Magnetization curves of an Ising model on the square-octagon lattice, with J₁, J₂, J₃ and J₄

The infinite square-octagon lattice consists of the integer points (x, y) with exactly one coordinate divisible by 3, with metric R² = x² + y². Each site has a spin σ = ±1, and H = Σ J σᵢσⱼ, counting each pair once, with couplings labelled by symmetry class.

class | R² | example | pairs per site
1 | 1 | (1,0) to (2,0) | 1/2
2 | 2 | (1,0) to (0,1) | 1
3 | 4 | (−1,0) to (1,0) | 1/2
4 | 5 | (2,0) to (0,1) | 2

Bound the least energy per site E₀ at each magnetization M from 0 to 1, for (J₁, J₂, J₃, J₄) = (12, 2, 3, 1), (10, 2, 1, 2), (4, 1, 2, 3), (12, 6, −1, 1) and (3, 2, 1, 1).

With spatial averages M = ⟨σ⟩ and C = ⟨σᵢσⱼ⟩, the energy per site is E = (1/2)J₁C₁ + J₂C₂ + (1/2)J₃C₃ + 2J₄C₄. An inequality that holds in every state of a small cluster can be averaged over all the cluster's symmetry images. That makes it a linear constraint on these moments in any configuration, periodic or not. Below, a, b, c, … are the values on a cluster's sites, in order, and brackets give the classes of their pairs. Coexisting domains of two structures attain the chord between their points (M, E). Kanamori's method proves a chord to be E₀ by writing E minus the chord as a sum of nonnegative terms.

For (12, 2, 3, 1), E = 6C₁ + 2C₂ + (3/2)C₃ + 2C₄. A search of periodic cells suggests these structures, with moments (M, C₁, C₂, C₃, C₄):
I: σ = −1 only where x − y ≡ 1 mod 3 (4-site cell); (0, −1, 0, −1, 0); E = −15/2
II: σ = −1 only where y ≡ 2 mod 3 (4-site cell); (1/2, 0, 0, 0, 0); E = 0
III: σ = +1 everywhere; (1, 1, 1, 1, 1); E = 23/2

On the pair a (−1,0), b (1,0) [in class 3], L₁ = ⟨(1−a)(1−b)⟩ = 1 − 2M + C₃ ≥ 0.
On (1,0), (2,0) [in class 1], L₂ = ⟨(1−a)(1−b)⟩ = 1 − 2M + C₁ ≥ 0.
On the 4-site cluster a (0,−1), b (1,0), c (2,0), d (0,1) [bc in class 1; ab, bd in 2; ad in 3; ac, cd in 4], ⟨(a+b+c+d−1)²⟩ = 5 − 8M + 2C₁ + 4C₂ + 2C₃ + 4C₄ ≥ 1, as the sum is odd, so L₃ = 2 − 4M + C₁ + 2C₂ + C₃ + 2C₄ ≥ 0.
Chord I–II is exact, as E − (15M − 15/2) = (1/2)L₁ + 5L₂ + L₃ ≥ 0.
On (2,0), (0,1) [in class 4], L₄ = ⟨(1−a)(1−b)⟩ = 1 − 2M + C₄ ≥ 0.
On (1,0), (0,1) [in class 2], L₅ = ⟨(1−a)(1−b)⟩ = 1 − 2M + C₂ ≥ 0.
Chord II–III is exact, as E − (23M − 23/2) = (3/2)L₁ + 6L₂ + 2L₄ + 2L₅ ≥ 0.

So in a field, with energy E − hM, M = 0 for 0 < h < 15, M = 1/2 for 15 < h < 23 and M = 1 for h > 23. A linear program at fixed M also bounds E₀, starting from the range that the one-site moment leaves each term alone (Fréchet's inequalities). The table gives its bound at the M of I and II as larger clusters are admitted, and the worst gap there, relative to the 15/2 by which I beats a random arrangement with the same M, which has E = 0.

M | 0 | 1/2 | gap
each term alone (Fréchet) | −23/2 | 0 | 53%
plus L on ≤ 4 sites | −15/2 | 0 | 0

For (10, 2, 1, 2), E = 5C₁ + 2C₂ + (1/2)C₃ + 4C₄. The candidates are:
IV: σ = −1 only where x + y ≡ 0 mod 2 (8-site cell); (0, −1, 1, 1, −1); E = −13/2
V: σ = −1 only at (−1,−3), (1,−3), (4,−3), (3,−2), (−3,−1), (−1,0), (1,0), (5,0), (0,1), (−3,2), (3,2), (−2,3), (2,3), (−3,4), (3,4), (0,5), with periods (9,0), (0,9) (36-site cell); (1/9, −7/9, 1/3, 1/9, −5/9); E = −97/18
VI: σ = −1 only where x − y ≡ 1, 5 mod 9 (12-site cell); (1/3, −1/3, 1/3, −1/3, −1/3); E = −5/2
II: M = 1/2, E = 0
III: M = 1, E = 23/2

On (−1,0), (1,0), (0,2) [ab in 3; ac, bc in 4], (a+b+c)² ≥ 1 gives L₆ = 1 + C₃ + 2C₄ ≥ 0.
On (1,0), (2,0), (0,1) [ab in 1; ac in 2; bc in 4], (a+b+c)² ≥ 1 gives L₇ = 1 + C₁ + C₂ + C₄ ≥ 0.
On a (1,0), b (2,0), c (0,1), d (3,1), e (0,2), f (3,2), add these lines, whose means follow the arrows:
  −(e + f) − 2(a + b + c + d) → −10M
  ab + ce + df → 3C₁
  ac + bd → 2C₂
  ad + ae + bc + bf → 4C₄
  cd − ef → 0, in a further class 6′, with R² = 9
Over 2⁶ states the least sum is −5, so L₈ = 5 − 10M + 3C₁ + 2C₂ + 4C₄ ≥ 0.
Chord IV–V is exact, as E − (10M − 13/2) = (5/2)L₂ + (1/2)L₆ + L₇ + (1/2)L₈ ≥ 0.
On a (0,−1), b (−2,0), c (−1,0), d (1,0), e (2,0), f (0,1), add:
  −(c + d) − 2(a + b + e + f) → −10M
  2(bc + de) → 4C₁
  ac + ad + cf + df → 4C₂
  2af + cd → 3C₃
  2(ab + ae + bf + ef) → 8C₄
Over 2⁶ states the least sum is −7, so L₉ = 7 − 10M + 4C₁ + 4C₂ + 3C₃ + 8C₄ ≥ 0.
Chord V–VI is exact, as E − (13M − 41/6) = (7/3)L₂ + (2/3)L₈ + (1/6)L₉ ≥ 0.
Chord VI–II is exact, as E − (15M − 15/2) = 3L₂ + (1/2)L₃ + L₄ + (1/2)L₈ ≥ 0.
Chord II–III is exact, as E − (23M − 23/2) = (1/2)L₁ + 5L₂ + 4L₄ + 2L₅ ≥ 0.
So M = 0 for 0 < h < 10, M = 1/9 for 10 < h < 13, M = 1/3 for 13 < h < 15, M = 1/2 for 15 < h < 23 and M = 1 for h > 23. At M = 0 the linear program's bound, with Fréchet's inequalities always kept, drops from −13/2 to −41/6 without L₆ and −41/6 without L₇. No other single L matters there.

For (4, 1, 2, 3), E = 2C₁ + C₂ + C₃ + 6C₄. The candidates are:
IV: M = 0, E = −6
VI: M = 1/3, E = −8/3
II: M = 1/2, E = 0
III: M = 1, E = 10

Chord IV–VI is exact, as E − (10M − 6) = (1/2)L₂ + 2L₄ + L₆ + (1/2)L₈ ≥ 0.
Chord VI–II is exact, as E − (16M − 8) = (1/2)L₁ + (3/2)L₂ + (1/2)L₃ + 5L₄ ≥ 0.
Chord II–III is exact, as E − (20M − 10) = L₁ + 2L₂ + 6L₄ + L₅ ≥ 0.
So M = 0 for 0 < h < 10, M = 1/3 for 10 < h < 16, M = 1/2 for 16 < h < 20 and M = 1 for h > 20. At M = 0 the linear program's bound drops from −6 to −20/3 without L₆. No other single L matters there.

For (12, 6, −1, 1), E = 6C₁ + 6C₂ − (1/2)C₃ + 2C₄. The candidates are:
VII: σ = −1 only where 3x + y ≡ 0, 1, 5 mod 6 (8-site cell); (0, −1, −1, 1, 1); E = −21/2
VIII: σ = −1 only at (0,−1), (2,0), (4,0), (0,1), (2,3), (4,3), with periods (6,0), (0,6) (16-site cell); (1/4, −1/2, −1/2, 1, 0); E = −13/2
IX: σ = −1 only where 3x + y ≡ 1, 5 mod 6 (8-site cell); (1/2, 0, 0, 1, 0); E = −1/2
III: M = 1, E = 27/2

Chord VII–VIII is exact, as E − (16M − 21/2) = 4L₂ + 4L₅ + 2L₇ + (1/2)(1 − C₃) ≥ 0.
Chord VIII–IX is exact, as E − (24M − 25/2) = (9/2)L₂ + 5L₅ + (1/2)L₈ + (1/2)(1 − C₃) ≥ 0.
Chord IX–III is exact, as E − (28M − 29/2) = 6L₂ + 2L₄ + 6L₅ + (1/2)(1 − C₃) ≥ 0.
So M = 0 for 0 < h < 16, M = 1/4 for 16 < h < 24, M = 1/2 for 24 < h < 28 and M = 1 for h > 28. At M = 0 the linear program's bound drops from −21/2 to −25/2 without L₇. No other single L matters there.

For (3, 2, 1, 1), E = (3/2)C₁ + 2C₂ + (1/2)C₃ + 2C₄. The candidates are:
I: M = 0, E = −2
X: σ = −1 only where 2x + 3y ≡ 0, 2 mod 6 (8-site cell); (1/4, −1/2, −1/2, 1/2, 0); E = −3/2
II: M = 1/2, E = 0
III: M = 1, E = 6

Chord I–X is exact, as E − (2M − 2) = (1/2)L₃ + L₇ ≥ 0.
Chord X–II is exact, as E − (6M − 3) = (1/4)L₂ + (1/2)L₃ + (1/2)L₅ + (1/4)L₈ ≥ 0.
Chord II–III is exact, as E − (12M − 6) = (1/2)L₁ + (3/2)L₂ + 2L₄ + 2L₅ ≥ 0.
So M = 0 for 0 < h < 2, M = 1/4 for 2 < h < 6, M = 1/2 for 6 < h < 12 and M = 1 for h > 12. At M = 0 the linear program's bound drops from −2 to −5/2 without L₃ and −3 without L₇. No other single L matters there.

The searches whose results were kept took 0.2 s, with candidate clusters and inequalities already listed.